A three-state model of the Ge–H spin correlation in germane, bounded by hand

Germane, GeH₄, is a regular tetrahedron with twofold axes x, y and z. It has Ge–H = 1.54 Å. Take the Coulomb Hamiltonian Ĥ of 8 electrons (28 more are frozen) in 8 orbitals: 4a₁² 4t₂⁶ of Hartree–Fock (RHF) in cc-pVDZ, and the 4 virtual combinations closest to the STO-3G space. A is the Ge–H spin correlation, the scalar product of the valence spins on the two atoms, averaged over the 4 such bonds. Atomic orbitals are the valence STO-3G functions, projected on the active orbitals and Löwdin-orthogonalized.

Keep only the RHF determinant Φ and the normalized parts 4t₂² → 5t₂² of ĤΦ and 4a₁ 4t₂ → 5a₁ 5t₂ of AΦ. In that order, rounding defines a finite model. With rows separated by semicolons, the energy above Φ's, in 0.01 Eh, is
H = [0, 16, 9; 16, 126, −16; 9, −16, 147],
and A = −0.3588 + 0.01B, with
B = [0, 19, 18; 19, −8, −12; 18, −12, −6].
Enclose ⟨B⟩ in the lowest eigenvector ψ of H, whose eigenvalue is E₀. Bounds are rounded outwards.

The bounds on s² and 2sΔ, and the second proof's energy U, are rounded up before they are used. Widths and the percentage come from the printed numbers.

Without its first row and column, H has Gershgorin discs that start at 126 − 16 = 110 and 147 − 16 = 131. By interlacing, its second eigenvalue is at least β = 110. The discs of B give −39 ≤ B ≤ 37. A trial vector with mean energy U and variance σ² is within an angle of ψ whose sine s obeys s² ≤ σ²/(σ² + (β − U)²). If B has mean b and variance Δ² in it, splitting ψ along and across it gives b − 2sΔ − s²(b + 39) ≤ ⟨B⟩ ≤ b + 2sΔ + s²(37 − b).

Φ itself has U = b = 0, σ² = 16² + 9² = 337 and Δ² = 19² + 18² = 685. So s² ≤ 337/(337 + 110²) ≈ 0.0271, 2sΔ ≤ 8.62, and ⟨B⟩ lies in [−10, 10].

First-order perturbation theory gives (1, −16/126, −9/147), and 20 times that rounds to v = (20, −3, −1). Then v·v = 410, Hv = (−57, −42, 81) and Bv = (−75, 416, 402), so U = −1095/410 ≈ −2.6707, σ² = 11574/410 − U² ≈ 21.096, b = −3150/410 ≈ −7.683 and Δ² = 340285/410 − b² ≈ 770.9. So s² ≤ 21.096/(21.096 + 112.671²) ≈ 0.00166, 2sΔ ≤ 2.27, and ⟨B⟩ lies in [−10.1, −5.3].

Correcting each entry but the first by its residual over H_ii − U gives (20, −3 + 50/128.7, −1 − 78.3/149.7), and 5 times that rounds to v = (100, −13, −8). Then v·v = 10233, Hv = (−280, 90, −68) and Bv = (−391, 2100, 2004), so U = −28626/10233 ≈ −2.79742, σ² = 91124/10233 − U² ≈ 1.0794, b = −82432/10233 ≈ −8.056 and Δ² = 8578897/10233 − b² ≈ 773.5. So s² ≤ 1.0794/(1.0794 + 112.797²) ≈ 8.49×10⁻⁵, 2sΔ ≤ 0.513, and ⟨B⟩ lies in [−8.6, −7.5].

Correcting each entry but the first by its residual over H_ii − U gives (100, −13 − 53.6/128.8, −8 + 90.4/149.8), and 5 times that rounds to v = (500, −67, −37). Then v·v = 255858, Hv = (−1405, 150, 133) and Bv = (−1939, 10480, 10026), so U = −717471/255858 ≈ −2.80417654, σ² = 2014214/255858 − U² ≈ 0.0089841, b = −2042622/255858 ≈ −7.983 and Δ² = 214110797/255858 − b² ≈ 773.1. So s² ≤ 0.0089841/(0.0089841 + 112.804²) ≈ 7.07×10⁻⁷, 2sΔ ≤ 0.0468, and ⟨B⟩ lies in [−8.031, −7.936].

A second proof needs no gap. If H + λB − L is positive, its mean in ψ gives λ⟨B⟩ ≥ L − E₀ ≥ L − U, with U = −2.80417 from the last v. Each L is just under the lowest eigenvalue of H + λB, found numerically, at the best of 12 round λ of each sign. For λ = 0.005 and L = −2.84427 that matrix is [2.84427, 16.095, 9.09; 16.095, 128.80427, −16.06; 9.09, −16.06, 149.81427]. Eliminating from the last row up, exactly but shown rounded, leaves [2.292733, 17.069443; 17.069443, 127.082648], and finally 2.292733 − 17.069443²/127.082648 ≈ 6×10⁻⁶. All pivots are positive, so ⟨B⟩ ≥ (−2.84427 + 2.80417)/0.005 = −8.02.

For λ = −0.005 and L = −2.76452 that matrix is [2.76452, 15.905, 8.91; 15.905, 128.80452, −15.94; 8.91, −15.94, 149.79452]. Eliminating from the last row up, exactly but shown rounded, leaves [2.23454, 16.853135; 16.853135, 127.108306], and finally 2.23454 − 16.853135²/127.108306 ≈ 3×10⁻⁶. All pivots are positive, so ⟨B⟩ ≤ (−2.76452 + 2.80417)/(−0.005) = −7.93.

The two intervals are about equally wide. Together they put ⟨B⟩ in [−8.02, −7.936], and this model's ⟨A⟩ in [−0.439, −0.43816]. Diagonalization (uncertified) gives E₀ = −2.80424, a second eigenvalue of 120.2 against β = 110, and ⟨B⟩ = −7.975, of whose size the width is 1.1%. With all ¹A states of these orbitals, ⟨A⟩ would be −0.447; the bounds cover neither the truncation nor the rounding.